3-state Potts model on the simple cubic lattice, with J₁, J₂, J₃, J₅ and J₆

The infinite simple cubic lattice consists of the integer points (x, y, z), with metric R² = x² + y² + z². Each site has one of 3 colours s, and H = Σ J δ(sᵢ, sⱼ), counting each pair once, with couplings labelled by symmetry class.

class | R² | example | pairs per site
1 | 1 | (0,0,0) to (1,0,0) | 3
2 | 2 | (0,0,0) to (1,1,0) | 6
3 | 3 | (0,0,0) to (1,1,1) | 4
5 | 5 | (0,0,0) to (2,1,0) | 12
6 | 6 | (0,0,0) to (2,1,1) | 12

Bound the ground-state energy per site, E₀, for (J₁, J₂, J₃, J₅, J₆) = (3, 2, 1, −3, 3), (10, 2, 2, −4, 1) and (4, −1, 1, 1, 1).

With spatial averages P = ⟨δ(sᵢ, sⱼ)⟩, the energy per site is E = 3J₁P₁ + 6J₂P₂ + 4J₃P₃ + 12J₅P₅ + 12J₆P₆. An inequality that holds in every state of a small cluster can be averaged over all the cluster's symmetry images. That makes it a linear constraint on these moments in any configuration, periodic or not. Below, a, b, c, … are the values on a cluster's sites, in order, and brackets give the classes of their pairs. Each step adds a constraint that the last optimum violates, and minimizes E again. The steps were picked from a wider search, with the final certificate known.

For (3, 2, 1, −3, 3), E = 9P₁ + 12P₂ + 4P₃ − 36P₅ + 36P₆. Term by term, E ≥ −36 at the moments (P₁, P₂, P₃, P₅, P₆) = (0, 0, 0, 1, 0).
On the triangle a (0,0,0), b (1,2,0), c (2,0,1) [ab, ac in class 5; bc in 6], weights −1, 1, 1 give ⟨Σ N²⟩ = 3 − 4P₅ + 2P₆ ≥ 1, or L₁ = 1 − 2P₅ + P₆ ≥ 0. Here N is the total weight of the sites of one colour, and 3 integers with a given sum have the least Σ N² when as equal as possible. It was −1 at the last optimum; now linear programming gives E ≥ −18 at (0, 0, 0, 1/2, 0).
On the tetrahedron a (0,0,0), b (1,2,0), c (2,0,1), d (0,1,2) [ab, ac, ad in 5; bc, bd, cd in 6], weights −1, 1, 1, 1 give ⟨Σ N²⟩ = 4 − 6P₅ + 6P₆ ≥ 1+1, or L₂ = 1 − 3P₅ + 3P₆ ≥ 0. It was −1/2; now E ≥ −12 at (0, 0, 0, 2/3, 1/3).
On (0,0,0), (2,1,0), (1,2,0) [bc in 2; ab, ac in 5], weights −1, 1, 1 give ⟨Σ N²⟩ = 3 + 2P₂ − 4P₅ ≥ 1, or L₃ = 1 + P₂ − 2P₅ ≥ 0. It was −1/3, but (0, 0, 0, 1/2, 1/6) still reaches −12.
On the square a (0,0,0), b (1,0,0), c (0,1,0), d (1,1,0) [ab, ac, bd, cd in 1; ad, bc in 2], unit weights give ⟨Σ N²⟩ = 4 + 8P₁ + 4P₂ ≥ 4+1+1, or L₄ = −1 + 4P₁ + 2P₂ ≥ 0. It was −1; now E ≥ −39/4 at (1/4, 0, 0, 1/2, 1/6).
On the regular tetrahedron a (0,0,0), b (1,1,0), c (1,0,1), d (0,1,1) [all pairs in class 2], unit weights give ⟨Σ N²⟩ = 4 + 12P₂ ≥ 4+1+1, or L₅ = −1 + 6P₂ ≥ 0. It was −1; now E ≥ −17/2 at (1/6, 1/6, 0, 7/12, 1/4).
On the parallelogram a (−1,0,0), b (0,0,0), c (0,1,1), d (1,1,1) [ab, cd in 1; bc in 2; ac, bd in 3; ad in 6], unit weights give ⟨Σ N²⟩ = 4 + 4P₁ + 2P₂ + 4P₃ + 2P₆ ≥ 4+1+1, or L₆ = −1 + 2P₁ + P₂ + 2P₃ + P₆ ≥ 0. It was −1/4; now E ≥ −8 at (1/6, 1/6, 1/8, 7/12, 1/4).
On the tetrahedron a (2,0,0), b (0,1,0), c (1,2,0), d (0,0,1) [bc, bd in 2; ab, ac, ad in 5; cd in 6], weights −1, 1, 1, 1 give ⟨Σ N²⟩ = 4 + 4P₂ − 6P₅ + 2P₆ ≥ 1+1, or L₇ = 1 + 2P₂ − 3P₅ + P₆ ≥ 0. It was −1/6; now E ≥ −47/6 at (1/6, 1/6, 1/6, 1/2, 1/6).
On the cube a (0,0,0), b (1,0,0), c (0,1,0), d (1,1,0), e (0,0,1), f (1,0,1), g (0,1,1), k (1,1,1) [ab, ac, ae, bd, bf, cd, cg, dk, ef, eg, fk, gk in 1; ad, af, ag, bc, be, bk, ce, ck, df, dg, ek, fg in 2; ak, bg, cf, de in 3], unit weights give ⟨Σ N²⟩ = 8 + 24P₁ + 24P₂ + 8P₃ ≥ 9+9+4, or L₈ = −7 + 12P₁ + 12P₂ + 4P₃ ≥ 0. It was −7/3; now E ≥ −25/4 at (5/12, 1/6, 0, 1/2, 1/6).
The certificate is E + 25/4 = 12L₂ + (1/2)L₅ + (3/4)L₈ + P₃, in which no term is negative. From above, a search of periodic cells suggests colour 1 at (0,0,0), (1,0,0); colour 2 at (0,0,1), (1,0,1), (0,1,1); otherwise colour 3, with periods (2,0,0), (1,2,0), (1,0,2) (8-site cell). Per cell 10 of 24, 8 of 48, 0 of 32, 48 of 96 and 16 of 96 pairs are alike, which matches the optimum, so E₀ = −25/4.
Relative to the ordering energy (a uniformly random configuration’s energy minus this one’s), 25/3 + 25/4 = 175/12, the gap went 204%, 81%, 39%, 39%, 24%, 15%, 12%, 11%, 0, and dropping one constraint reopens it to 39% (L₂), 3.4% (L₅) or 11% (L₈). For general couplings the multipliers are 2J₅ + 6J₆ on L₂, (2J₂ + 4J₅ + 4J₆ − J₁)/2 on L₅, −6J₅ − 6J₆ on L₇, J₁/4 on L₈ and 4J₃ − J₁ on P₃. Varying J₂ alone, the proof holds for J₂ ≥ 3/2. Below 3/2 the structure is beaten by colour 1 at (0,0,0), (1,0,1); colour 2 at (1,0,0), (0,1,0), (1,1,0); otherwise colour 3, with periods (2,0,0), (1,2,0), (1,0,2) (8-site cell), with moments (3/8, 5/24, 0, 13/24, 5/24).

For (10, 2, 2, −4, 1), E = 30P₁ + 12P₂ + 8P₃ − 48P₅ + 12P₆. With L₁ to L₈, E ≥ −24 at (0, 7/12, 0, 19/24, 7/12).
On a (0,0,−1), b (0,−1,0), c (0,0,0), d (1,0,0), e (2,0,0), f (0,1,0), g (0,0,1) [ac, bc, cd, cf, cg, de in 1; ab, ad, af, bd, bg, df, dg, fg in 2; ag, bf, ce in a further class 4, with R² = 4; ae, be, ef, eg in 5], weights 1, 1, 1, −1, −2, 1, 1 give ⟨Σ N²⟩ = 10 + 10P₁ − 16P₅ ≥ 1+1, or L₉ = 4 + 5P₁ − 8P₅ ≥ 0. It was −7/3; now E ≥ −210/13 at (10/39, 17/52, 0, 103/156, 17/52).
On a (0,−1,−1), b (1,0,0), c (2,0,0), d (0,1,0), e (0,0,1), with [ab] for δ(a, b), add these lines, whose means follow the arrows:
  [bc] → P₁
  [de] − ([bd] + [be]) → −P₂
  [ab] → P₃
  −([ad] + [ae] + [cd] + [ce]) → −4P₅
  [ac] → P₆
Over 3⁵ states the least sum is −2, so L₁₀ = 2 + P₁ − P₂ + P₃ − 4P₅ + P₆ ≥ 0. It was −5/13; now E ≥ −250/17 at (10/51, 59/204, 5/17, 127/204, 59/204).
On a (1,0,−1), b (0,1,−1), c (0,0,0), d (1,0,0), e (0,1,0), f (2,1,0), g (1,2,0), k (1,0,1), l (0,1,1) [ad, be, cd, ce, dk, el in 1; ab, ac, bc, ck, cl, de, df, eg, fg, kl in 2; ae, af, bd, bg, dl, ek, fk, gl in 3; ak, bl, dg, ef in 4; ag, bf, cf, cg, fl, gk in 5; al, bk in 6], weights 1, 1, 1, 1, 1, −1, −1, 1, 1 give ⟨Σ N²⟩ = 9 + 12P₁ + 12P₂ − 12P₅ + 4P₆ ≥ 4+4+1, or L₁₁ = 3P₁ + 3P₂ − 3P₅ + P₆ ≥ 0. It was −25/204; now E ≥ −525/37 at (10/111, 29/74, 45/148, 247/444, 33/148).
The certificate is E + 525/37 = (20/37)L₂ + (17/37)L₈ + (42/37)L₉ + (228/37)L₁₀ + (156/37)L₁₁. Take colour 1 where x + y − z ≡ 0 mod 3; colour 2 for 2; otherwise colour 3 (3-site cell). Per cell 0 of 9, 9 of 18, 3 of 12, 18 of 36 and 9 of 36 pairs are alike, and the moments are (0, 1/2, 1/4, 1/2, 1/4), so −525/37 ≤ E₀ ≤ −13. The gap, (20/37)·(1/4) + (156/37)·(1/4) = 44/37, comes from L₂ = 1/4 and L₁₁ = 1/4. The search did not close it.
Relative to the ordering energy, 14/3 + 13 = 53/3, the gap went 62%, 18%, 9.7%, 6.7%, and dropping one constraint widens it to 7.1% (L₂), 9.9% (L₈), 12% (L₉), 18% (L₁₀) or 9.7% (L₁₁). The simpler choice of colour 1 everywhere has moments (1, 1, 1, 1, 1), so the certificate's nonzero terms are L₂ = 1, L₈ = 21, L₉ = 1 and L₁₁ = 4, and it lies (20/37)·1 + (17/37)·21 + (42/37)·1 + (156/37)·4 = 1043/37 above the lower bound.

For (4, −1, 1, 1, 1), E = 12P₁ − 6P₂ + 4P₃ + 12P₅ + 12P₆. With L₁ to L₁₁, E ≥ −6 at (0, 1, 0, 0, 0).
On (1,0,0), (2,1,0), (0,0,1) [ab, ac in 2; bc in 6], weights −1, 1, 1 give ⟨Σ N²⟩ = 3 − 4P₂ + 2P₆ ≥ 1, or L₁₂ = 1 − 2P₂ + P₆ ≥ 0. It was −1; now E ≥ −2 at (0, 1/2, 1/4, 0, 0).
On the rectangle a (0,0,0), b (2,1,0), c (0,0,1), d (2,1,1) [ac, bd in 1; ab, cd in 5; ad, bc in 6], unit weights give ⟨Σ N²⟩ = 4 + 4P₁ + 4P₅ + 4P₆ ≥ 4+1+1, or L₁₃ = −1 + 2P₁ + 2P₅ + 2P₆ ≥ 0. It was −1; now E ≥ 3/2 at (0, 3/4, 0, 0, 1/2).
On a (0,0,0), b (0,1,0), c (1,2,0), d (2,0,1), e (2,1,1), add:
  2([ab] + [de]) → 4P₁
  [bc] → P₂
  2[ce] → 2P₃
  2([ac] + [ad] + [be]) → 6P₅
  2[ae] + [bd] + [cd] → 4P₆
Over 3⁵ states the least sum is 3, so L₁₄ = −3 + 4P₁ + P₂ + 2P₃ + 6P₅ + 4P₆ ≥ 0. It was −1/4; now E ≥ 2 at (0, 7/9, 0, 0, 5/9).
The certificate is E − 2 = 4L₁₂ + 2L₁₄ + 4P₁. Take colour 1 where 3x + 3y + 2z ≡ 0, 1 mod 6; colour 2 for 2, 3; otherwise colour 3 (6-site cell). Per cell 0 of 18, 24 of 36, 0 of 24, 12 of 72 and 24 of 72 pairs are alike, and the moments are (0, 2/3, 0, 1/6, 1/3), so E₀ = 2.
Relative to the ordering energy, 34/3 − 2 = 28/3, the gap went 86%, 43%, 5.4%, 0, and dropping one constraint reopens it to 21% (L₁₂) or 5.4% (L₁₄). The simpler choice of colour 1 where x + y + z ≡ 0 mod 2; otherwise colour 2 (2-site cell) has moments (0, 1, 0, 0, 1), so the certificate's nonzero term is L₁₄ = 2, and it lies 2·2 = 4 above the lower bound.

The searches whose results were kept took 0.3 s, with candidate clusters and inequalities already listed.